Anticommutation bounds for the Kitaev–Γ model on a 12-site fragment of the honeycomb lattice

With Pauli matrices X, Y, Z on 12 sites, H is the sum of
2XᵢXⱼ + YᵢZⱼ + ZᵢYⱼ on i–j = 1–3, 4–7, 5–8, 6–9, 10–12
2YᵢYⱼ + XᵢZⱼ + ZᵢXⱼ on i–j = 2–5, 3–6, 8–9, 10–11
2ZᵢZⱼ + XᵢYⱼ + YᵢXⱼ on i–j = 2–3, 4–5, 7–10, 8–11
Bound its lowest eigenvalue E₀.

Bounds, including those on the stars' eigenvalues, are rounded outwards (lower ones down, upper ones up). Percentages come from the printed bounds.

The 39 terms alone give E₀ ≥ −13×2 − 26×1 = −52. If strings P anticommute in pairs, (Σ cP)² = Σ c². Split H into such groups, and add up their minima:
  2X₁X₃ + 2Y₃Y₆ + 2Z₂Z₃ ≥ −√12
  Y₁Z₃ + X₃Z₆ + X₂Y₃ ≥ −√3
  Z₁Y₃ + Z₃X₆ + Y₂X₃ ≥ −√3
  2X₄X₇ + Y₇X₁₀ ≥ −√5
  2X₅X₈ + 2Y₂Y₅ + 2Z₄Z₅ ≥ −√12
  Y₅Z₈ + X₂Z₅ + Y₄X₅ ≥ −√3
  Z₅Y₈ + X₈Z₉ + 2Z₈Z₁₁ ≥ −√6
  2X₆X₉ + 2Y₈Y₉ ≥ −√8
  2X₁₀X₁₂ + 2Y₁₀Y₁₁ + 2Z₇Z₁₀ ≥ −√12
  Z₁₀Y₁₂ + X₁₀Z₁₁ + X₇Y₁₀ ≥ −√3
  Z₂X₅ + X₄Y₅ ≥ −√2
  Z₈X₉ + Y₈X₁₁ ≥ −√2
  Z₁₀X₁₁ + X₈Y₁₁ ≥ −√2
  the 5 terms left, one by one, ≥ −5
So E₀ ≥ −3×√12 − 4×√3 − √5 − 5×1 − √6 − √8 − 3×√2 ≥ −34.078.

Halving some terms between two groups does better:
  2X₁X₃ + 2Y₃Y₆ + 2Z₂Z₃ ≥ −√12
  Y₁Z₃ + X₃Z₆ + X₂Y₃ ≥ −√3
  Z₁Y₃ + Z₃X₆ + Y₂X₃ ≥ −√3
  2X₄X₇ + Z₄Z₅ ≥ −√5
  Y₄Z₇ + 0.5X₄Y₅ ≥ −√1.25
  Z₄Y₇ + 0.5Y₄X₅ ≥ −√1.25
  X₅X₈ + 2Y₂Y₅ + Z₄Z₅ ≥ −√6
  X₅X₈ + Y₈Y₉ + 2Z₈Z₁₁ ≥ −√6
  0.5Y₅Z₈ + X₂Z₅ + 0.5Y₄X₅ ≥ −√1.5
  0.5Y₅Z₈ + 0.5X₈Z₉ + Y₈X₁₁ ≥ −√1.5
  0.5Z₅Y₈ + Z₂X₅ + 0.5X₄Y₅ ≥ −√1.5
  0.5Z₅Y₈ + 0.5Z₈X₉ + X₈Y₁₁ ≥ −√1.5
  2X₆X₉ + Y₈Y₉ ≥ −√5
  Y₆Z₉ + 0.5Z₈X₉ ≥ −√1.25
  Z₆Y₉ + 0.5X₈Z₉ ≥ −√1.25
  2X₁₀X₁₂ + 2Y₁₀Y₁₁ + 2Z₇Z₁₀ ≥ −√12
  Y₁₀Z₁₂ + Z₁₀X₁₁ + Y₇X₁₀ ≥ −√3
  Z₁₀Y₁₂ + X₁₀Z₁₁ + X₇Y₁₀ ≥ −√3
So E₀ ≥ −2×√12 − 4×√3 − 2×√5 − 4×√1.25 − 2×√6 − 4×√1.5 ≥ −32.599.

Or split H into stars, each with half of each of one site's bonds. Their lowest eigenvalues are at least −1.001 for {1,12}, −1.68 for {2,4,6,7,9,11} and −2.225 for {3,5,8,10}, so E₀ ≥ −20.982.

From above, take a stabilizer state with X₁X₃ = X₄X₇ = Y₅Z₈ = X₆X₉ = X₁₀X₁₂ = Y₂Y₅ = Z₈X₉ = X₁₀Z₁₁ = Y₂X₃ = X₄Y₅ = Z₈Z₁₁ = −1. The other 28 terms average 0, as each anticommutes with one of these (Y₁Z₃ with Y₂X₃, Z₁Y₃ with Y₂X₃, Y₄Z₇ with X₄Y₅, Z₄Y₇ with X₄Y₅, X₅X₈ with Y₂Y₅, Z₅Y₈ with Y₂Y₅, Y₆Z₉ with Z₈X₉, Z₆Y₉ with Z₈X₉, …). So E₀ ≤ −6×2 − 5×1 = −17.

A Lanczos vector on 4096 states certifies E₀ ≤ −18.99378. Relative to that upper bound, the groups are 72% off, the stars 10% and the stabilizer state 10%. A moment bound minimizes ⟨H⟩ requiring only ⟨O†O⟩ ≥ 0, for O in the span of 1 and:
  the 36 single Paulis (594 moments after symmetry, 0.1 s): E₀ ≥ −49.775, 162% off
  the 39 terms, knowing only which anticommute (Lovász): E₀ ≥ −32.474, 71% off
  the terms, with their true products (633 moments, 0.2 s): E₀ ≥ −20.357, 7.2% off

Uncertified means of each type of term:
term | Lovász | last relaxation | a ground state
XX | −0.672 | −0.665 | −0.694
YZ | −0.672 | −0.282 | −0.237
ZY | −0.672 | −0.021 | −0.016
YY | −0.595 | −0.575 | −0.429
XZ | −0.595 | −0.083 | −0.202
ZX | −0.595 | −0.292 | −0.289
ZZ | −0.595 | −0.575 | −0.429
XY | −0.595 | −0.292 | −0.289
YX | −0.595 | −0.083 | −0.201